Choosing moments to bound the energy of an acyclic C₁₂H₁₄ non-Kekulé diradical in the Hubbard model

The molecule is C₁₂H₁₄, with the SMILES [CH2]C(=C)C=C(C([CH2])=C)C(=C)C=C. Its 12 carbons, numbered in that order, have one π orbital each, and the 11 bonds are 1–2–3, 4–5–6–7, 9–10, 11–12, 2–4, 5–9, 6–8 and 9–11. The Hamiltonian is H = −t Σ hᵢⱼ + U Σ nᵢ↑nᵢ↓, where hᵢⱼ = Σσ (c†ᵢσ cⱼσ + h.c.) hops along a bond. Here t = 1 and U = 4, so energies are in units of t.

E₀ is the lowest energy of this finite lattice model with 12 π electrons. Which of 10 families of constraints raise a lower bound on it most?

Bounds are rounded outwards (lower ones down, upper ones up). Unless stated otherwise, gaps and percentages come from the printed numbers.

The Hückel levels are ±2.234, ±1.701, ±1.517, ±0.788, ±0.440 and 0 (twice), so 12 free electrons leave an open shell, with two in the two orbitals at 0, at a total of −13.36. With the interaction, the best determinant found, which breaks spin symmetry with |n↑ − n↓| up to 0.89, gives E₀ ≤ −5.070, and a Lanczos vector of spin 0 over 853,776 determinants gives E₀ ≤ −6.138. Their difference, 1.068, serves as the correlation energy.

A ground state makes the matrix ⟨A†B⟩ positive semidefinite for A, B in any list of operators, and has ⟨A†(Σnᵢ − 12)⟩ = 0, so the least ⟨H⟩ under these conditions is a lower bound. The first list has 1, cᵢσ, nᵢ, nᵢ↑nᵢ↓, cᵢ↑cᵢ↓, the spins Sᵢ and their adjoints. Averaging over spin rotations, particle–hole conjugation and the four permutations of the atoms that preserve H leaves 223 unknown moments, and the bound is −13.361, which up to rounding is no better than dropping the interaction. No state has the optimal moments found. They make atom 2 empty, single and double with probabilities p₀ = 0.000, p₁ = 1.000 and p₂ = 0.000, for which Cauchy–Schwarz limits √(⟨h₁₂⟩² + ⟨h₂₃⟩² + ⟨h₂₄⟩²) to √(8p₁)(√p₀ + √p₂) = 0.00, yet they have √(1.281² + 1.281² + 0.835²) = 1.99.

At atom 2 the equations of motion are
  [c₂↑, H] = −c₁↑ − c₃↑ − c₄↑ + 4n₂↓c₂↑,
  [n₂↓c₂↑, H] = 4n₂↓c₂↑ − (n₂↓c₁↑ − S⁻₂c₁↓ + c†₁↓c₂↑c₂↓) − (n₂↓c₃↑ − S⁻₂c₃↓ + c†₃↓c₂↑c₂↓) − (n₂↓c₄↑ − S⁻₂c₄↓ + c†₄↓c₂↑c₂↓).
They suggest some of these 10 candidates, each taken together with adjoints, spin-rotated images and i ↔ j:
- Hubbard operators: nᵢ↓cᵢ↑ on the 12 atoms
- spin-flip hops: c†ᵢ↑cⱼ↓ on the 11 bonds
- triplet pairs: cᵢ↑cⱼ↑ on the 11 bonds
- spin-dressed electrons: Sᶻᵢcⱼ↑ + S⁻ᵢcⱼ↓ on the 11 bonds
- charge-dressed electrons: nᵢcⱼ↑ on the 11 bonds
- electron triples: cᵢ↑cᵢ↓cⱼ↑ on the 11 bonds
- exchange operators: Sᵢ·Sⱼ on the 11 bonds
- distant spin dressings: Sᶻᵢcₖ↑ + S⁻ᵢcₖ↓ on the 14 pairs i, k two bonds apart
- distant hops: c†ᵢσ cₖσ′ on the 14 pairs i, k two bonds apart
- three-site operators: the spin-½ parts of c†cc, one factor per atom, on the 14 connected triples

Each round tries every candidate left. The table gives the share of the remaining gap that it closes, and the best is kept. A row ends when its family is kept, and too large means over 3500 moments. Nothing tried in round 6 reaches 2%, so we stop there. Figures for sets whose bounds aren't printed use unrounded values.

candidate | round 1 | round 2 | round 3 | round 4 | round 5 | round 6
Hubbard operators | 85%
spin-flip hops | 4% | 0% | 16% | 0.4% | 1% | 1%
triplet pairs | 0% | 0% | 0% | 0% | 0% | 0%
spin-dressed electrons | 0% | 59%
charge-dressed electrons | 66% | 20% | 6% | 7% | too large | too large
electron triples | 0% | 0% | 0% | 0% | 3%
exchange operators | 0% | 0% | 0% | 0% | 0% | 0%
distant spin dressings | 0% | 38% | 67%
distant hops | 0% | 0% | 39% | <0.1% | 1% | 0.1%
three-site operators | 0% | 14% | 59% | 24%

round | added | moments | largest block | seconds for the kept set | E₀ ≥ | gap/correlation energy
1 | Hubbard operators | 290 | 20 | 0.1 | −7.207 | 100%
2 | spin-dressed electrons | 502 | 38 | 0.2 | −6.573 | 41%
3 | distant spin dressings | 948 | 60 | 0.8 | −6.283 | 14%
4 | three-site operators | 3041 | 126 | 17 | −6.248 | 10%
5 | electron triples | 3082 | 126 | 19 | −6.245 | 10%

The spin-dressed electrons work together with the Hubbard operators: they raise the bound by under 0.001 in round 1, but by 0.634 in round 2. Once the Hubbard operators are in, the gain from charge-dressed electrons falls from 4.799 to 0.211. Leaving one family out of the final set multiplies its gap by 56 (Hubbard operators), 5.6 (spin-dressed electrons), 1.60 (distant spin dressings), 1.36 (three-site operators) and 1.03 (electron triples).

Here are some uncertified moments of the optima found, beside the symmetry-averaged trial state's. Spin correlations are left out where the energy needn't fix them yet.

moment | round 1 | round 2 | round 5 | trial state
⟨n₁↑n₁↓⟩ | 0.044 | 0.051 | 0.054 | 0.056
⟨n₂↑n₂↓⟩ | 0.121 | 0.118 | 0.120 | 0.121
⟨n₄↑n₄↓⟩ | 0.078 | 0.089 | 0.094 | 0.098
⟨n₅↑n₅↓⟩ | 0.101 | 0.110 | 0.115 | 0.118
⟨n₆↑n₆↓⟩ | 0.118 | 0.116 | 0.119 | 0.120
⟨n₇↑n₇↓⟩ | 0.046 | 0.053 | 0.056 | 0.056
⟨n₉↑n₉↓⟩ | 0.111 | 0.115 | 0.117 | 0.117
⟨h₁₂⟩ | 1.033 | 0.972 | 0.952 | 0.974
⟨h₂₄⟩ | 0.866 | 0.821 | 0.776 | 0.713
⟨h₄₅⟩ | 1.026 | 1.074 | 1.106 | 1.144
⟨h₅₆⟩ | 0.776 | 0.731 | 0.709 | 0.660
⟨h₅₉⟩ | 0.812 | 0.757 | 0.742 | 0.659
⟨h₆₇⟩ | 1.053 | 0.998 | 0.975 | 0.987
⟨h₉,₁₀⟩ | 1.108 | 1.143 | 1.156 | 1.220
⟨S₁·S₂⟩ | – | −0.368 | −0.322 | −0.337
⟨S₂·S₄⟩ | – | −0.281 | −0.202 | −0.169
⟨S₄·S₅⟩ | – | −0.419 | −0.390 | −0.408
⟨S₅·S₆⟩ | – | −0.245 | −0.160 | −0.138
⟨S₅·S₉⟩ | – | −0.250 | −0.174 | −0.135
⟨S₆·S₇⟩ | – | −0.380 | −0.334 | −0.344

With the multipliers checked in interval arithmetic, the families kept give −6.245 ≤ E₀ ≤ −6.138. For other values of U, here is the bracket with the first list and Hubbard operators, and the share of it that one more family closes.

U | 1 | 2 | 8 | 16
E₀ ≤ | −10.874 | −8.885 | −3.532 | −1.842
E₀ ≥ | −11.176 | −9.518 | −4.664 | −2.615
spin-flip hops | 0% | 0% | 0% | 0%
triplet pairs | 0% | 0% | 0% | 0%
spin-dressed electrons | 64% | 62% | 60% | 62%
charge-dressed electrons | 16% | 17% | 21% | 17%
electron triples | 0% | 0% | 0% | 0%
exchange operators | 0% | 0% | 0% | 0%
distant spin dressings | 68% | 56% | 24% | 11%
distant hops | 0% | 0% | 0% | 0%
three-site operators | 12% | 14% | 10% | 5%